Handy–Bessis bounds for a linear rotor in the potential −8 cos²θ − 6 cos⁶θ, with M = 2

A linear rigid rotor at an angle θ to a field has H = J² + V, with V = −8 cos²θ − 6 cos⁶θ, in units of its rotational constant. Its angular momentum about the field is M = 2, and J is not truncated. Bound the lowest level of this sector, E₀.

Bounds, including derived ones, are rounded outwards (lower ones down, upper ones up). Widths and widening factors come from the printed numbers, and keep two significant digits.

Let z = cos θ, with a prime for d/dz. The lowest state has no node, so μₜ = ∫zᵗ Gψ dz, with G = (1 − z²), are the moments of a positive measure. For a test function Gh, (H − E)Gh = GR with
  R = (z² − 1)h″ + 6zh′ + (−6z⁶ − 8z² + 6 − E)h.
At E = E₀, ∫GRψ dz = 0. Taking h = zᵗ for even t gives
  −6μₜ₊₆ − 8μₜ₊₂ + [(t + 2)(t + 3) − E]μₜ − t(t − 1)μₜ₋₂ = 0
With μ₀ = 1, in terms of E, μ₂ and μ₄,
  μ₆ = (6 − E − 8μ₂)/6
  μ₈ = (−2 + 20μ₂ − Eμ₂ − 8μ₄)/6
  μ₁₀ = (−24 + 4E − 4μ₂ + 126μ₄ − 3Eμ₄)/18
  μ₁₂ = (448 − 78E + E² − 736μ₂ + 16Eμ₂ − 116μ₄)/36
  μ₁₄ = (−1476 + 142E + 7976μ₂ − 390Eμ₂ + 3E²μ₂ − 3648μ₄ + 48Eμ₄)/108

Their Hankel matrix must be positive, also when weighted by 1 − z². For instance,
  μ₂μ₆ − μ₄² = (6μ₂ − Eμ₂ − 8μ₂² − 6μ₄²)/6 ≥ 0
  μ₄μ₈ − μ₆² = (−36 + 12E − E² + 96μ₂ − 16Eμ₂ − 12μ₄ − 64μ₂² + 120μ₂μ₄ − 6Eμ₂μ₄ − 48μ₄²)/36 ≥ 0
Where that fails, some h has R > 0, which the integral above forbids at E₀. At E = 3.8,
  h = z⁴ + z² + 1
  h′ = 4z³ + 2z
  h″ = 12z² + 2
  R = −6z¹⁰ − 6z⁸ − 14z⁶ + 30.2z⁴ − 3.8z² + 0.2
R is positive for −1 < z < 1, with minimum 0.077 at z ≈ ±0.257. As h > 0 too, the local energy E + R/h exceeds E, and E₀ > 3.8 (Barta).
At E = 4.4,
  h = z⁶ + 0.6z⁴ + 1.8z² + 2.3
  h′ = 6z⁵ + 2.4z³ + 3.6z
  h″ = 30z⁴ + 7.2z² + 3.6
  R = −6z¹² − 3.6z¹⁰ − 18.8z⁸ + 49z⁶ − 21.84z⁴ + 2.48z² + 0.08
R is positive for −1 < z < 1, with minimum 0.013 at z ≈ ±0.532. Also h > 0, so E₀ > 4.4.
At E = 7,
  h = −1
  h′ = 0
  h″ = 0
  R = 6z⁶ + 8z² + 1
R is positive for −1 < z < 1, term by term. Here h < 0, so the local energy E + R/h is below E, and E₀ < 7.
At E = 4.63,
  h = −z⁴ − 2z² − 2.8
  h′ = −4z³ − 4z
  h″ = −12z² − 4
  R = 6z¹⁰ + 12z⁸ + 24.8z⁶ − 21.37z⁴ + 3.66z² + 0.164
R is positive for −1 < z < 1, with minimum 0.10 at z ≈ ±0.583. Here h < 0, so the local energy E + R/h is below E, and E₀ < 4.63.
The table has the best bounds found as more moments are used, each with an exactly checked h. Diagonalization guides the search for E. The interval's width is relative to the first excitation energy in this sector, E₁ − E₀ ≈ 4.04.

moments up to | largest parity block | E₀ | width | seconds
z⁶ | 2 | [−8.1, 6.1] | 3.5 | 0.05
z⁸ | 3 | [0.6, 4.85] | 1.1 | 0.05
z¹⁰ | 3 | [3.9, 4.59] | 0.17 | 0.05
z¹² | 4 | [4.42, 4.501] | 0.020 | 0.05
z¹⁴ | 4 | [4.476, 4.4847] | 0.0022 | 0.05
z¹⁶ | 5 | [4.4816, 4.48256] | 2.4×10⁻⁴ | 0.06
z²⁰ | 6 | [4.4822557, 4.4822629] | 1.8×10⁻⁶ | 0.07
z²⁴ | 7 | [4.48226027, 4.48226032] | 1.2×10⁻⁸ | 0.08

With moments up to z¹²: leaving out the matrix weighted by 1 − z² widens the interval to [−125.5, 4.501], by a factor of 1600.

Perturbation theory about the free rotor multiplies its lowest state by 1 + h₁ + h₂ + …, with
  h₁ = (42z² + 5z⁴ + 6z⁶)/66
  h₂ = (1063903200z² + 1991670100z⁴ + 538894860z⁶ + 537764535z⁸ + 59855796z¹⁰ + 29729700z¹²)/11118907800
Its partial sums, of the terms as rounded, compare with the best bounds on E₀ as follows.

order | energy term | sum | (sum − nearer bound)/(E₁ − E₀)
0 and 1 | 52/11 ≈ 4.7272727 | 4.7272727 | 0.061
2 | ≈ −0.1913683 | 4.5359044 | 0.013
3 | ≈ −0.0426399 | 4.4932645 | 0.0027
4 | ≈ −0.0091949 | 4.4840696 | 4.5×10⁻⁴
5 | ≈ −0.0016659 | 4.4824037 | 3.5×10⁻⁵
6 | ≈ −0.0001899 | 4.4822138 | −1.2×10⁻⁵

Let E* be the lowest level for M = 3. With test functions (1 − z²)^(3/2) h,
  R = (z² − 1)h″ + 8zh′ + (−6z⁶ − 8z² + 12 − E)h
  −6μₜ₊₆ − 8μₜ₊₂ + [(t + 3)(t + 4) − E]μₜ − t(t − 1)μₜ₋₂ = 0
  μ₆ = (12 − E − 8μ₂)/6
  μ₈ = (−2 + 30μ₂ − Eμ₂ − 8μ₄)/6
  μ₁₀ = (−48 + 4E − 4μ₂ + 168μ₄ − 3Eμ₄)/18
At E = 10.6,
  h = z⁴ + z² + 1.7
  h′ = 4z³ + 2z
  h″ = 12z² + 2
  R = −6z¹⁰ − 6z⁸ − 18.2z⁶ + 37.4z⁴ − 6.2z² + 0.38
R is positive for −1 < z < 1, with minimum 0.11 at z ≈ ±0.298. Also h > 0, so E* > 10.6.
At E = 11.2,
  h = −z² − 2
  h′ = −2z
  h″ = −2
  R = 6z⁸ + 12z⁶ + 8z⁴ − 2.8z² + 0.4
R is positive for −1 < z < 1, with minimum 0.20 at z ≈ ±0.364. Here h < 0, so the local energy E + R/h is below E, and E* < 11.2.
Moments up to z²⁴ put E* in [10.93753320, 10.93753322], and E* − E₀ in [6.45527288, 6.45527295].